A particle in a convex hexagon

The vertices are A(3, 0), B(10, 2), C(8, 10), D(4, 9), E(0, 5) and F(0, 1). Bound the lowest eigenvalue λ of the continuum −∇² with hard walls.

Bounds are rounded outwards (lower ones down, upper ones up), and mean energies are rounded up. Gaps and errors come from the printed bounds.

Each side has a linear function d that vanishes on it, and a point's distance from it is d/|∇d|.

side | function | length | value at (5, 5) | length/distance
AB | d₁ = 7y + 6 − 2x | √53 | 31 | 53/31
BC | d₂ = 42 − 4x − y | 2√17 | 17 | 2
CD | d₃ = x + 32 − 4y | √17 | 17 | 1
DE | d₄ = x + 5 − y | 4√2 | 5 | 8/5
EF | d₅ = x | 4 | 5 | 4/5
FA | d₆ = x + 3y − 3 | √10 | 17 | 10/17

The area is S = 69.5, the perimeter P = 32.469, and the last column adds up to Q = 7.6979. As d₁ + d₂ + 6d₄ = 78, the inradius is R ≤ 78/(√53 + √17 + 6√2) ≤ 3.922. With j = 2.4048255… the first zero of J₀, the classical inequalities for convex regions give:

name | inequality | bound
Hersch | λ ≥ (π/2R)² | 0.1604
Makai | λ ≥ (πP/4S)² | 0.1346
Faber–Krahn | λ ≥ πj²/S | 0.2614
Pólya–Szegő | λ ≤ j²Q/2S | 0.3203
Pólya | λ ≤ (πP/2S)² | 0.5386

Next, |∇ψ|² = (1/10)(∂xψ − 3∂yψ)² + (1/10)(3∂xψ + ∂yψ)². The longest chords in these directions are (61/23)×(1, −3) (between D and (153/23, 24/23)) and (41/13)×(3, 1) (between F and (123/13, 54/13)). On a chord t×v, the squared derivative along v costs at least π²/t², so λ ≥ π²(529/37210 + 169/16810) ≥ 0.2395.

Barta's bound is the infimum of −∇²φ/φ for a positive φ. With φ = d₁^0.9 d₂^0.9 d₃^0.6 d₄^0.4 d₅^0.7 d₆^0.1 that ratio is

4.77/d₁² + 1.53/d₂² + 4.08/d₃² + 0.48/d₄² + 0.21/d₅² + 0.9/d₆² − 1.62/(d₁d₂) + 32.4/(d₁d₃) + 6.48/(d₁d₄) + 2.52/(d₁d₅) − 3.42/(d₁d₆) + 2.16/(d₂d₄) + 5.04/(d₂d₅) + 1.26/(d₂d₆) − 2.4/(d₃d₄) − 0.84/(d₃d₅) + 1.32/(d₃d₆) − 0.56/(d₄d₅) + 0.16/(d₄d₆) − 0.14/(d₅d₆).

Exact Bernstein coefficients on 14 triangles show it to be at least 0.197. At (4.6, 4.9), where d = (31.1, 18.7, 17, 4.7, 4.6, 16.3), it is 0.1978. This bound is below Faber–Krahn's.

Crouzeix–Raviart elements prove λ₂ ≥ 0.619, so Temple's bound is mean − variance/(0.619 − mean). The trial states are d₁d₂d₃d₄d₅d₆ times a polynomial. The mean energy and variance below belong to the polynomial that is best for Temple, and Rayleigh's upper bound has its own.

degree | terms | mean | variance | Temple | Rayleigh | gap/Rayleigh | time
0 | 1 | 0.3449 | 0.06077 | 0.1231 | 0.3449 | 64% | 7 ms
1 | 3 | 0.3103 | 0.02898 | 0.2164 | 0.2995 | 28% | 9 ms
2 | 6 | 0.3309 | 0.0305 | 0.2250 | 0.2931 | 23% | 10 ms
4 | 15 | 0.3250 | 0.02427 | 0.2424 | 0.2884 | 16% | 20 ms
6 | 28 | 0.3147 | 0.01913 | 0.2518 | 0.2873 | 12% | 30 ms
8 | 45 | 0.3092 | 0.01605 | 0.2573 | 0.28687 | 10% | 40 ms

Lehmann–Goerisch with 656 quintic finite-element functions gives 0.2865924 ≤ λ ≤ 0.2865928. Measured from the latter, Temple's error at degree 8 is about 110 times Rayleigh's. At D, with 149.0°, ψ grows as r^1.21, but these polynomials as r².